Thermal correlation of the spin-½ Heisenberg antiferromagnet on the hexagonal diamond lattice at T = 8

The infinite hexagonal diamond lattice has sites A, B, C and D in each cell (x,y,z). The bonds are A–B, A–B(−1,0,0), A–B(0,−1,0), A–D(0,0,−1), B–C, C–D, C–D(1,0,0), C–D(0,1,0) and their translates, where a bare letter means cell 0. Each site has Pauli matrices σ = (X, Y, Z), and H is the sum of σᵢ·σⱼ over bonds. Bound ⟨Z₁Z₂⟩, where spin 1 is on A and spin 2 is on B, in any equilibrium state at temperature T = 8 that has all of H's symmetries.

Bounds are rounded outwards (lower ones down, upper ones up), unless marked "about". Gaps come from the printed numbers.

In equilibrium no local operator a can lower the free energy, which gives the energy–entropy balance ⟨a†[H,a]⟩/T ≥ ⟨a†a⟩ ln(⟨a†a⟩/⟨aa†⟩). The right side is convex, and so at least its tangent (1 + t)⟨a†a⟩ − c⟨aa†⟩ whenever c ≥ eᵗ.

Number the nearby sites 3 = B(−1,0,0), 4 = B(0,−1,0), 5 = D(0,0,−1), 6 = A(1,0,0), 7 = A(0,1,0), 8 = C. Then [H, Z₁] = −2iY₁X₂ + 2iX₁Y₂ − 2iY₁X₃ + 2iX₁Y₃ − 2iY₁X₄ + 2iX₁Y₄ − 2iY₁X₅ + 2iX₁Y₅, and so on. Symmetry, with complex conjugation, reduces the averages needed below to m₁ = ⟨Z₁Z₂⟩, m₂ = ⟨Z₁Z₅⟩, m₃ = ⟨Z₂Z₃⟩ and m₄ = ⟨Z₂Z₅⟩. Each inequality is scaled to whole numbers.

For a lower bound:
a = X₂ − X₁ − iY₁Z₂ + iZ₁Y₂ has ⟨a†a⟩ = 4 − 12m₁, ⟨aa†⟩ = 4 + 4m₁ and ⟨a†[H,a]⟩ = 16 − 96m₁ − 24m₂ + 48m₃ + 24m₄, and with t = 3/2, c = 9/2 gives 10 + 36m₁ − 3m₂ + 6m₃ + 3m₄ ≥ 0.
The positive operator (1 − X₂X₅)(1 − Y₂Y₅) gives 1 − 3m₄ ≥ 0.
The positive operator (1 − X₂X₃)(1 − Y₂Y₃) gives 1 − 3m₃ ≥ 0.
Added with weights 1, 1, 2, these make 13 + 36m₁ − 3m₂ ≥ 0. As no m exceeds 1 in size, m₁ ≥ −4/9.

For an upper bound:
a = X₁X₂ + Y₁Y₂ + Z₁Z₂ has ⟨a†a⟩ = 3 − 6m₁, ⟨aa†⟩ = 3 − 6m₁ and ⟨a†[H,a]⟩ = −48m₁ − 24m₂ + 48m₃ + 24m₄, and with t = 0, c = 1 gives −2m₁ − m₂ + 2m₃ + m₄ ≥ 0.
a = X₂ − X₁ + iY₁Z₂ − iZ₁Y₂ has ⟨a†a⟩ = 4 + 4m₁, ⟨aa†⟩ = 4 − 12m₁ and ⟨a†[H,a]⟩ = −16 − 64m₁ − 24m₂ − 16m₃ − 8m₄, and with t = 1/4, c = 9/7 gives −13 − 199m₁ − 21m₂ − 14m₃ − 7m₄ ≥ 0.
Added with weights 6, 1, these make −13 − 211m₁ − 27m₂ − 2m₃ − m₄ ≥ 0. As no m exceeds 1 in size, m₁ ≤ 17/211, about 0.081.

Imposing this for every a on k connected sites, at 12 equally spaced t up to ±1.1, with stationarity and positive density matrices on k + 1 sites, is a semidefinite program. Gaps are relative to the size of a 14-site cluster's uncertified −0.13.
k | shapes of k sites | unknown averages | m₁ ≥ | m₁ ≤ | gap | time
1 | 1 | 2 | −1.000 | 0.334 | 1026% | 0.08 s
2 | 2 | 4 | −0.379 | −0.047 | 255% | 0.1 s
3 | 2 | 39 | −0.280 | −0.066 | 165% | 1 s

At k = 3, the range is [−0.556, 0.334] without the balance inequalities, [−0.556, −0.055] with only the negative t, [−0.280, −0.057] with only the positive t, and [−0.290, −0.064] with four t up to ±0.9. Leaving out stationarity changes neither end by as much as 0.001. At other temperatures, with the t spaced to suit, it is [−0.038, −0.027] at T = 32, [−0.097, −0.048] at T = 16, [−0.556, −0.061] at T = 4 and [−0.556, −0.030] at T = 2.